Temple's bound by hand for the lowest S level of charges −3, −1, +6 with masses 8, 1, ∞

Particles 1, 2 and 3 have charges −3, −1, +6 and masses 8, 1, ∞, and move in continuous space. With ħ = 1,
H = p₁²/16 + p₂²/2 − 18/r₁ − 6/r₂ + 3/r₁₂,
where r₁ and r₂ are measured from particle 3.
The S sector has L = 0 and even parity. Its continuum starts at E∞ = −1296, the 1s energy of the pair (1, 3). Enclose its lowest level E₁ with a single exponential, relative to the binding energy B = E∞ − E₁.

Bounds are rounded outwards (lower ones down, upper ones up). Gaps and the final percentages come from the printed numbers.

The next level. Removing the positive term 3/r₁₂ lowers the first levels to −1314 (1s1s), −1300.5 (1s2s), −1298 (1s3s) and −1297.125 (1s4s). On 1s1s, 1s2s and 1s3s, r₁₂ has the matrix D ≈ [0.25029, −0.093057, −0.040564; −0.093057, 1.0001, −0.30850; −0.040564, −0.30850, 2.2500], and by Cauchy–Schwarz 1/r₁₂ is at least the operator that is D⁻¹ on them and 0 elsewhere (Bazley's projection). Adding 3D⁻¹ to their energies gives [−1301.4689, 1.2902, 0.4028; 1.2902, −1297.2350, 0.4709; 0.4028, 0.4709, −1296.5948], with eigenvalues −1301.844, −1297.307 and −1296.147. 1s4s and the higher states stay put, so, rounding down, E₂ ≥ −1297.31. With no level in between, (H − E₁)(H + 1297.31) ≥ 0, which is Temple's E₁ ≥ ⟨H⟩ − σ²/(−1297.31 − ⟨H⟩) for a state with ⟨H⟩ < −1297.31 and variance σ².

An uncorrelated function. Take φ = exp(−144r₁ − r₂), with θᵢ the angle at particle i:
Hφ/φ = −1296.5 − 5/r₂ + 3/r₁₂.
Here ⟨1/r₂⟩ = 1 and ⟨1/r₁₂⟩ ≈ 0.9999, so ⟨H⟩ ≈ −1296.5000 − 5.0000 + 2.9997 = −1298.5003, which rounds up to −1298.50. Also ⟨1/r₁₂²⟩ ≈ 1.998, ⟨1/r₂²⟩ = 2 and ⟨1/(r₂r₁₂)⟩ = 41616/21025. The covariances of 1/r₂ and 1/r₁₂ are
[1.000, 0.9795; 0.9795, 0.9982].
Weighted by the coefficients in Hφ/φ, the diagonal gives 25.000 + 8.984 and the cross terms −29.385, so σ² ≈ 4.60. Subtracting 4.60/1.19 gives −1302.37 ≤ E₁ ≤ −1298.50.

For scale, a separate calculation with 111 Hylleraas terms gives −1300.50937 ≤ E₁ ≤ −1300.50856, whose upper end gives B ≈ 4.51. These are several choices of exp(−αr₁ − βr₂ + γr₁₂), some tuned on a coarse grid:
choice | α, β, γ | E₁ ≤ | σ² | E₁ ≥ | gap/B
hydrogenic | 144, 6, 0 | −1296.05 | 315 | none, as ⟨H⟩ > −1297.31 | –
tuned for ⟨H⟩ at γ = 0 | 144, 3, 0 | −1300.50 | 8.97 | −1303.32 | 0.63
tuned for Temple at γ = 0 | 144, 1, 0 | −1298.50 | 4.60 | −1302.37 | 0.86
tuned for ⟨H⟩ | 144, 3, 0 | −1300.50 | 8.97 | −1303.32 | 0.63
tuned for Temple | 144, 1, 0 | −1298.50 | 4.60 | −1302.37 | 0.86
exact cusps | 144, 6, 8/3 | −1300.01 | 766.6 | −1584 | 63

One more term, ψ = (1 + t f) exp(−144r₁ − r₂), with t chosen for the lower bound:
f | t | E₁ ≤ | σ² | E₁ ≥ | gap/B
r₂ | 0.059 | −1298.39 | 4.29 | −1302.37 | 0.88
The table leaves out f = r₁₂, r₁₂², r₁r₂ cos θ₃, (r₁ − r₂)², r₁r₂, r₁, r₂² and (r₁₂ − r₂), each of which removes under 3% of the lower bound's error. For f = r₂, in Lehmann's form, E₁ ≥ −1297.31 + ‖(H + 1297.31)ψ‖²/⟨ψ|H + 1297.31|ψ⟩ ≈ −1297.31 − (6.020 + 7.628t + 2.920t²)/(1.190 + 1.570t + 0.07000t²), which at t = 0.059 is at least −1302.37.

Measured from −1300.50856, that function's upper bound is 47% of B higher and its lower bound 41% lower, against 300% without repulsion. Bazley's small matrix itself gives E₁ ≥ −1301.85, which is 30% lower, and so beats every Temple bound from these one- and two-term functions.